Proving Temple's hypothesis for ¹A₁g, ³Eu and ¹Eu in He₄H₂⁸⁺ (regular octahedron, R = 1.25 bohr)

Two electrons move in the continuum around fixed nuclei: He(1) and He(2) are the poles of a regular octahedron with every edge R, and He(3), H(1), He(4) and H(2) go round its equator, where R = 1.25. In atomic units Ĥ = h₁ + h₂ + 1/r₁₂, with h = −∇²/2 − 2/r_He(1) − 2/r_He(2) − 2/r_He(3) − 1/r_H(1) − 2/r_He(4) − 1/r_H(2). Energies omit the nuclear repulsion, 8·2/1.25 + 4·4/1.25 + 1/1.7678 + 2·4/1.7678 ≈ 30.691. The point group is D4h, with He(1) at (0, −0.88, 0) and H(1) at (0, 0, 0.88) and the others placed by symmetry. In each of the sectors ¹A₁g (totally symmetric), ³Eu (transforming like x) and ¹Eu, the levels are E₀ ≤ E₁ ≤ …, with each multiplet counted once. How much repulsion must a bound on E₁ keep for Temple's inequality to bound E₀?

Bounds are rounded outwards (lower ones and ρ down, upper ones up). Gaps and widths come from the printed numbers, and the gaps are rounded up.

For a normalized ψ of K symmetrized correlated Gaussians, λ = ⟨Ĥ⟩ is an upper bound and r = (Ĥ − λ)ψ is the residual. If λ < ρ ≤ E₁, then (Ĥ − E₀)(Ĥ − ρ) ≥ 0, which gives Temple's E₀ ≥ λ − ‖r‖²/(ρ − λ). Even with half its kinetic energy, h is certified to stay above −11.4. So with T the electrons' kinetic energy and any s > 0, Ĥ + c ≥ (T + s)/2 for c = 22.8 + s/2. Dividing the product by Ĥ + c discounts the residual's short wavelengths, and gives the weighted bound E₀ ≥ λ − μ(ρ + c)/(ρ − λ) for a certified μ ≥ 2⟨r|(T + s)⁻¹|r⟩. Both norms are rounded up far enough to cover the rounding of λ.

The states of h below −2.51 are counted by the eigenvalues above 1 of its Birman–Schwinger kernel. Expanding that in 1710 Sturmians, with a bound on the rest, shows that eigenvalue number 27 is at most 0.959, so there are only 26: 5×a₁g + 4×eu + 3×a₂u + 2×b₁g + 2×b₂g + 2×eg + b₂u + b₁u. Gaussian orbitals |i⟩ approximate those, and 2×a₁g + b₂g + eg more allow for correlation. Bounds on their residuals prove h ≥ Σ eᵢ|i⟩⟨i| − 2.51(1 − P), where P projects on all 31. These are the main ones used below, with their radius about the centre of charge, their mean inverse distance from each kind of centre (which shows where they sit) and their e:

orbital | √⟨r²⟩ | ⟨1/r_He(1)⟩ | ⟨1/r_H(1)⟩ | e
1a₁g | 0.857 | 1.14 | 0.99 | −9.213
1eu | 1.05 | 1.16 | 0.82 | −7.511
1b₁g | 1.19 | 1.19 | 0.74 | −6.067
2a₁g | 1.3 | 0.87 | 1.00 | −5.132
3a₁g | 1.6 | 0.70 | 0.84 | −4.748
2eu | 2.0 | 0.63 | 0.54 | −3.808
3eu | 1.8 | 0.71 | 0.59 | −3.332
2b₁g | 2.4 | 0.56 | 0.46 | −3.071

Without repulsion a configuration has its bare energy, the sum of its e. A state with an electron outside P is only known to lie above −9.213 − 2.51 = −11.723, a ceiling on every bound from these orbitals. Bazley's projection restores part of the repulsion: by Cauchy–Schwarz, 1/r₁₂ is at least the operator that is (Q r₁₂ Q)⁻¹ on a set Q of configurations and 0 elsewhere, so that replacement lowers every level. A bound is set either by an eigenvalue of the matrix inside Q or by something left outside. Q starts from the lowest two configurations. Each later step adds the lowest one outside if that holds the bound down, and otherwise the one that gains most at that step. The first few give a certificate: with their bare energies D on a diagonal and a rounded matrix M ≥ Q r₁₂ Q, completing squares in D + M⁻¹ − x leaves as many negative ones as there are eigenvalues below x. That is done with the exact M⁻¹ and shown rounded, without terms under 0.0005, and rounding M and x can leave it a little below the table's row for the same configurations. The conclusions use each table's last row, and not these short certificates. Each table also shows how far below λ the two bounds on E₀ fall with that ρ, rounded up.

¹A₁g has 7·8/2 (a₁g⊗a₁g) + 4·5/2 (eu⊗eu) + 3·4/2 (a₂u⊗a₂u) + 2·3/2 (b₁g⊗b₁g) + 3·4/2 (b₂g⊗b₂g) + 3·4/2 (eg⊗eg) + 1·2/2 (b₂u⊗b₂u) + 1·2/2 (b₁u⊗b₁u) = 61 configurations. With K = 64 (52 s), λ = −17.360703, ‖r‖² = 0.310, s = 5, c = 25.3 and μ = 7.36×10⁻⁵.

added to Q | its bare energy | ρ set by | ρ | ρ − λ | Temple gap | weighted gap
nothing |  | (1eu)² | −15.022 | 2.338703 | 0.133 | 0.000324
(1a₁g)² | −9.213 − 9.213 = −18.426 | (1eu)² | −15.022 | 2.338703 | 0.133 | 0.000324
(1eu)² | −7.511 − 7.511 = −15.022 | 1a₁g 2a₁g | −14.345 | 3.015703 | 0.103 | 0.000268
1a₁g 2a₁g | −9.213 − 5.132 = −14.345 | Q's matrix | −14.202 | 3.158703 | 0.0982 | 0.000259
(1b₁g)² | −6.067 − 6.067 = −12.134 | Q's matrix | −14.167 | 3.193703 | 0.0971 | 0.000257
1eu 2eu | −7.511 − 3.808 = −11.319 | Q's matrix | −14.145 | 3.215703 | 0.0965 | 0.000256
(2a₁g)² | −5.132 − 5.132 = −10.264 | Q's matrix | −14.138 | 3.222703 | 0.0962 | 0.000255
all 61 |  | Q's matrix | −14.096 | 3.264703 | 0.0950 | 0.000253

Dropping the repulsion already gives ρ > λ. For the first three, with x = −14.203:

rows of M | rows of M⁻¹, to four decimals | diagonal of D + M⁻¹ − x
1.120  −0.311  0.163 | 0.9619  0.2121  −0.0695 | −3.2611
−0.311  1.321  −0.273 | 0.2121  0.8350  0.1359 | 0.0160
0.163  −0.273  1.423 | −0.0695  0.1359  0.7368 | 0.5948

The quadratic form is about −3.261(v₁ − 0.065v₂ + 0.021v₃)² + 0.596(v₃ + 0.220v₂)² + 0.0009v₂². Outside Q nothing is below 1a₁g 3a₁g at −13.961, so E₁ ≥ −14.203, against the table's −14.202.

³Eu has 7·4 (a₁g⊗eu) + 4·2 (eu⊗b₁g) + 4·3 (eu⊗b₂g) + 3·3 (a₂u⊗eg) + 3·1 (eg⊗b₂u) + 3·1 (eg⊗b₁u) = 63 configurations. With K = 128 (110 s), λ = −15.975375, ‖r‖² = 0.294, s = 5, c = 25.3 and μ = 3.22×10⁻⁵.

added to Q | its bare energy | ρ set by | ρ | ρ − λ | Temple gap | weighted gap
nothing |  | 1eu 1b₁g | −13.578 | 2.397375 | 0.123 | 0.000158
1a₁g 1eu | −9.213 − 7.511 = −16.724 | 1eu 1b₁g | −13.578 | 2.397375 | 0.123 | 0.000158
1eu 1b₁g | −7.511 − 6.067 = −13.578 | 1a₁g 2eu | −13.021 | 2.954375 | 0.0996 | 0.000134
1a₁g 2eu | −9.213 − 3.808 = −13.021 | Q's matrix | −12.973 | 3.002375 | 0.0980 | 0.000133
1b₁g 3eu | −6.067 − 3.332 = −9.399 | Q's matrix | −12.966 | 3.009375 | 0.0977 | 0.000132
1b₁g 2eu | −6.067 − 3.808 = −9.875 | Q's matrix | −12.961 | 3.014375 | 0.0976 | 0.000132
1eu 2b₁g | −7.511 − 3.071 = −10.582 | Q's matrix | −12.957 | 3.018375 | 0.0975 | 0.000132
all 63 |  | Q's matrix | −12.945 | 3.030375 | 0.0971 | 0.000132

Dropping the repulsion already gives ρ > λ. For the first three, with x = −12.974:

rows of M | rows of M⁻¹, to four decimals | diagonal of D + M⁻¹ − x
1.475  −0.184  −0.190 | 0.6956  0.0755  0.0634 | −3.0544
−0.184  1.681  0.017 | 0.0755  0.6031  0.0020 | −0.0009
−0.190  0.017  2.064 | 0.0634  0.0020  0.4903 | 0.4433

The quadratic form is about −3.054(v₁ − 0.025v₂ − 0.021v₃)² + 0.445(v₃ + 0.008v₂)² + 0.0010v₂². Outside Q nothing is below 1eu 2a₁g at −12.643, so E₁ ≥ −12.974, against the table's −12.973.

¹Eu has 7·4 (a₁g⊗eu) + 4·2 (eu⊗b₁g) + 4·3 (eu⊗b₂g) + 3·3 (a₂u⊗eg) + 3·1 (eg⊗b₂u) + 3·1 (eg⊗b₁u) = 63 configurations. With K = 128 (93 s), λ = −15.557611, ‖r‖² = 0.222, s = 5, c = 25.3 and μ = 5.24×10⁻⁵.

added to Q | its bare energy | ρ set by | ρ | ρ − λ | Temple gap | weighted gap
nothing |  | 1eu 1b₁g | −13.578 | 1.979611 | 0.113 | 0.000311
1a₁g 1eu | −9.213 − 7.511 = −16.724 | 1eu 1b₁g | −13.578 | 1.979611 | 0.113 | 0.000311
1eu 1b₁g | −7.511 − 6.067 = −13.578 | 1a₁g 2eu | −13.021 | 2.536611 | 0.0876 | 0.000254
1a₁g 2eu | −9.213 − 3.808 = −13.021 | Q's matrix | −12.711 | 2.846611 | 0.0780 | 0.000232
1eu 2b₁g | −7.511 − 3.071 = −10.582 | Q's matrix | −12.698 | 2.859611 | 0.0777 | 0.000231
1b₁g 2eu | −6.067 − 3.808 = −9.875 | Q's matrix | −12.689 | 2.868611 | 0.0774 | 0.000231
1b₁g 3eu | −6.067 − 3.332 = −9.399 | Q's matrix | −12.684 | 2.873611 | 0.0773 | 0.000231
all 63 |  | Q's matrix | −12.661 | 2.896611 | 0.0767 | 0.000229

Dropping the repulsion already gives ρ > λ. For the first three, with x = −12.712:

rows of M | rows of M⁻¹, to four decimals | diagonal of D + M⁻¹ − x
1.035  −0.253  −0.220 | 1.0417  0.2129  0.1106 | −2.9703
−0.253  1.232  0.011 | 0.2129  0.8553  0.0183 | −0.0107
−0.220  0.011  2.051 | 0.1106  0.0183  0.4993 | 0.1903

The quadratic form is about −2.970(v₁ − 0.072v₂ − 0.037v₃)² + 0.194(v₃ + 0.135v₂)² + 0.0010v₂². Outside Q nothing is below 1eu 2a₁g at −12.643, so E₁ ≥ −12.712, against the table's −12.711.

Below, E₀ is enclosed by λ and the smallest gap. Separate Ritz calculations bound E₁ from above. The width of E₀'s enclosure is given relative to the ionization energy (the ion's ground energy, from a separate trial function, less this level's upper bound: −9.212 + 17.360 = 8.148 for ¹A₁g, −9.212 + 15.975 = 6.763 for ³Eu, −9.212 + 15.557 = 6.345 for ¹Eu).

sector | leading configurations of E₀ → E₁ (uncertified) | E₀ | width | E₁ | E₁ − E₀
¹A₁g | (1a₁g)² (98%) → (1eu)² (88%) | [−17.360956, −17.360703] | 0.0031% | [−14.096, −13.999] | [3.264, 3.362]
³Eu | 1a₁g 1eu (over 99%) → 1eu 1b₁g (98%) | [−15.975507, −15.975375] | 0.0020% | [−12.945, −12.909] | [3.030, 3.067]
¹Eu | 1a₁g 1eu (98%) → 1eu 1b₁g (65%) | [−15.557840, −15.557611] | 0.0036% | [−12.661, −12.559] | [2.896, 2.999]

The second Ritz value of ψ's Gaussians, −13.910 in ¹A₁g, −12.885 in ³Eu and −12.451 in ¹Eu, is above E₁ and would be a false ρ. The lowest triplet is ³Eu, as the same methods give ³A₂u ≥ −14.902, ³B₁g ≥ −14.526, ³A₂g ≥ −14.267 and at least −13.621 in every other sector.